Temple and Schur bounds for Ni₂Cu₂ as a butterfly

Sites 1, 2 are Ni²⁺ (s = 1); sites 3, 4 are Cu²⁺ (s = 1/2). H = Σ J Sᵢ·Sⱼ over 5 bonds (model values, cm⁻¹):
J = 70 on 2–3
J = 60 on 1–3, 1–4, 2–4
J = 20 on 1–2
Bound E(S), the lowest energy of total spin S, and find the ground state's spin.

Bounds are rounded outwards (lower ones down, upper ones up), and the squared elements w and the terms of Schur's sum are rounded up. Errors and differences come from the printed numbers.

With S(…) summing spins, H is H₀ = 20 S₁·S₂ + 60 S(1,2)·S(3,4) plus V = 10 S₂·S₃. If S(1,2) and S(3,4) have spins a and b, H₀ has Kambe's levels ε = −20 a(a+1) − 30 b(b+1) + 30 S(S+1) − 40. Also 10 S₂·S₃ ≥ −10×(1/2)×(1 + 1) = −10.

By Weyl, a sector's nth level is at least its nth ε − 10; ρ is this bound for n = 2. Its first Kambe state has ⟨H⟩ = η ≥ E, where each bond of V adds J × projection factors × the dot product of the groups it joins. V's squared elements w to other states follow from 6j symbols, and only nonzero ones are listed. Temple gives E ≥ η − Σw/(ρ − η) if η < ρ. The Schur complement gives E ≥ L if L < ρ and Σ w/(ε − 10 − L) ≤ η − L.

S = 1, 4 multiplets: (a, b) = (2, 1) at ε = −160, (1, 1) at −80, (0, 1) at −40, (1, 0) at −20.
  η = −160 + 10×(1/2)×(1/2)×(−3) = −167.5, and ρ = −90.
  To (1, 1) at −80: w = 10²×5/48 < 10.42
  To (1, 0) at −20: w = 10²×5/24 < 20.84
  Temple: E ≥ −167.5 − 31.26/77.5 ≥ −167.904.
  Schur: L = −167.786 works, as 10.42/77.786 + 20.84/137.786 ≤ 0.134 + 0.1513 = 0.2853 ≤ 0.286.

S = 0, 2 multiplets: (a, b) = (1, 1) at ε = −140, (0, 0) at −40.
  η = −140 + 10×(1/2)×(1/2)×(−2) = −145, and ρ = −50.
  To (0, 0) at −40: w = 10²×1/2 = 50
  Temple: E ≥ −145 − 50/95 ≥ −145.527.
  Schur: L = −145.524 works, as 50/95.524 ≤ 0.5235 ≤ 0.524.

Diagonalization certifies −167.7553 ≤ E(1) ≤ −167.7552. Errors from that upper end, relative to η − E ≈ −167.5 + 167.7552 = 0.2552, with Schur and Ritz keeping the lowest Kambe states exactly:
  Weyl: ≥ −170 (880%)
  Temple: ≥ −167.904 (58%)
  1 state: ≥ −167.786 (12%), ≤ −167.5 (100%)
  2 states: ≥ −167.7652 (3.9%), ≤ −167.622 (52%)
  3 states: ≥ −167.7649 (3.8%), ≤ −167.622 (52%)
Second-order perturbation theory, −167.5 − 10.42/80 − 20.84/140 ≈ −167.779, is too low by 9.3% of η − E.

For other spins Weyl gives E(2) ≥ −50 from (2, 1), E(3) ≥ 130 from (2, 1). So S = 1 is lowest, by between −145.524 + 167.7552 = 22.2312 and −145 + 167.7553 = 22.7553 cm⁻¹.